Cutting the anion of tetracene into fragments: lower bounds in the Hubbard model

The neutral parent is C₁₈H₁₂, with the SMILES c1ccc2cc3cc4ccccc4cc3cc2c1. Its 18 carbons, numbered in that order, have one π orbital each, and the 21 bonds are 1–2–…–18, 1–18, 4–17, 6–15 and 8–13. The Hamiltonian is H = −t Σ hᵢⱼ + U Σ nᵢ↑nᵢ↓, where hᵢⱼ = Σσ (c†ᵢσ cⱼσ + h.c.) hops along a bond. Here t = 1 and U = 2, so energies are in units of t.

We bound E₀, the lowest energy of this finite lattice model with 19 π electrons, using interacting pieces of at most six atoms.

Bounds are rounded outwards (lower ones down, upper ones up, after a tiny safety margin that can shift even round values), unless marked “about”. Gaps and percentages come from the printed numbers.

From above, the best determinant found gives −14.666 and a matrix-product state of bond dimension 200 gives E₀ ≤ −15.740, with a hopping energy of −23.5. For a lower bound, put xᵢ = nᵢ − 1 and qᵢ = xᵢ²/2. Since Σxᵢ = 1, the on-site terms equal 2Σqᵢ + 1, and any multiple μ(Σxᵢ − 1) can be subtracted. If H is cut into pieces, E₀ is at least the sum of their lowest eigenvalues, each taken over all electron numbers N and spins S (Anderson's bound).

Start with the bonds. Each term is shared equally among those of the 21 pieces that contain it. Here μ = 2.4, which leaves a constant of 3.4. Like pieces share a row.

piece | how many | N, S | energy ≥
−h₁₂ + q₁ + q₂ − 1.2(x₁ + x₂) | 6 | 3, 1/2 | −1.701
−h₃₄ + q₃ + (2/3)q₄ − 1.2x₃ − 0.8x₄ | 12 | 2, 0 | −1.653
−h₄,₁₇ + (2/3)(q₄ + q₁₇) − 0.8(x₄ + x₁₇) | 3 | 2, 0 | −1.695

So E₀ ≥ 3.4 − 6×1.701 − 12×1.653 − 3×1.695 = −31.727. The pieces' ground states disagree: ⟨q₃⟩ is 0.206 in {3, 4} but 0.250 in {2, 3} (the symmetry-averaged trial state has 0.182). Moving a little of a term to the piece where it contributes the higher energy raises the sum.

The next table tunes the shares, then adds a free-electron piece that spans the whole graph (its minimum is −Σ|one-electron levels|), and then lets overlapping pieces trade terms Sᵢ·Sⱼ, xᵢxⱼ and longer hops that cancel in the sum. Each entry has its own tuned μ.

pieces | how many | atoms in each | equal | tuned | free piece | trades | gap/hopping energy | seconds
bonds | 21 | 2 | −31.09 | −30.84 | −20.87 | −20.87 | 22% | 2.0
stars (an atom and its neighbours) | 18 | 3–4 | −19.72 | −18.34 | −18.14 | −17.88 | 9.1% | 2.1
connected triples | 30 | 3 | −21.75 | −20.95 | −18.99 | −18.63 | 12% | 3.0
hexagons | 4 | 6 | −18.60 | −18.55 | −17.72 | −17.36 | 6.9% | 9.5
connected sets of four | 48 | 4 | −21.80 | −18.07 | −17.90 | −17.29 | 6.6% | 14
bonds with all their neighbours | 21 | 4–6 | −19.70 | −17.79 | −17.64 | −16.69 | 4.0% | 31

For the bonds with all their neighbours, the three steps remove 48%, 4% and 24% of the equal shares' gap. The connected sets of four end above the hexagons, although the latter have up to six atoms. Without the free piece, the tuned bonds do worse than simply dropping U, which gives about −24.64.

Here is a whole certificate on the hexagons, with the shares from the column “trades” rounded. Here μ = 0.8, which leaves a constant of 1.8. Copies are images under the symmetries of H. A piece's slack is its mean in the symmetry-averaged trial state less its bound.

piece | copies | N, S | energy ≥ | slack
−1.01h₁₂ − 0.17(h₁₄ + h₂,₁₇) − 0.07(h₁,₁₇ + h₂₄) − 0.98(h₁,₁₈ + h₂₃) − 0.61(h₃₄ + h₁₇,₁₈) + 0.15(h₃,₁₇ + h₄,₁₈) − 0.06h₃,₁₈ − 0.21h₄,₁₇ + 2(q₁ + q₂ + q₃ + q₁₈) + 1.04(q₄ + q₁₇) − 0.8(x₁ + x₂ + x₃ + x₁₈) − 0.34(x₄ + x₁₇) + 0.08x₄x₁₇ + 0.09S₄·S₁₇ | 2 | 7, 1/2 | −3.592 | 0.223
−0.5(h₄₅ + h₁₆,₁₇) − 0.13(h₄₆ + h₁₅,₁₇) − 0.09(h₄,₁₅ + h₆,₁₇) + 0.12(h₄,₁₆ + h₅,₁₇) − 0.22h₄,₁₇ − 0.55(h₅₆ + h₁₅,₁₆) + 0.04(h₅,₁₅ + h₆,₁₆) + 0.08h₅,₁₆ − 0.24h₆,₁₅ + 0.96(q₄ + q₁₇) + 2(q₅ + q₁₆) + q₆ + q₁₅ − 0.27(x₄ + x₁₇) − 0.82(x₅ + x₁₆) − 0.37(x₆ + x₁₅) − 0.08x₄x₁₇ − 0.09S₄·S₁₇ | 2 | 7, 1/2 | −1.845 | 0.396
0.01(h₁₂ + h₁₀,₁₁) + 0.17(h₁₄ + h₂,₁₇ + h₈,₁₁ + h₁₀,₁₃) + 0.07(h₁,₁₇ + h₂₄ + h₈,₁₀ + h₁₁,₁₃) − 0.02(h₁,₁₈ + h₂₃ + h₉,₁₀ + h₁₁,₁₂) − 0.39(h₃₄ + h₈₉ + h₁₂,₁₃ + h₁₇,₁₈) − 0.15(h₃,₁₇ + h₄,₁₈ + h₈,₁₂ + h₉,₁₃) + 0.06(h₃,₁₈ + h₉,₁₂) − 0.5(h₄₅ + h₇₈ + h₁₃,₁₄ + h₁₆,₁₇) + 0.13(h₄₆ + h₆₈ + h₁₃,₁₅ + h₁₅,₁₇) + 0.09(h₄,₁₅ + h₆,₁₃ + h₆,₁₇ + h₈,₁₅) − 0.12(h₄,₁₆ + h₅,₁₇ + h₇,₁₃ + h₈,₁₄) − 0.57(h₄,₁₇ + h₈,₁₃) − 0.45(h₅₆ + h₆₇ + h₁₄,₁₅ + h₁₅,₁₆) − 0.04(h₅,₁₅ + h₆,₁₄ + h₆,₁₆ + h₇,₁₅) − 0.08(h₅,₁₆ + h₇,₁₄) − 0.52h₆,₁₅ − 0.19(x₄ + x₈ + x₁₃ + x₁₇) + 0.02(x₅ + x₇ + x₁₄ + x₁₆) − 0.06(x₆ + x₁₅) | 1 | free | −8.336 | 0.432

So E₀ ≥ 1.8 − 2×3.592 − 2×1.845 − 8.336 = −17.410. The slacks of all copies add up to 1.670, which is this certificate's gap, and 47% of that lies in the piece on {4, 5, 6, 15, 16, 17} and its image. The best entry in the table of all the cuts gives −16.69 ≤ E₀ ≤ −15.740.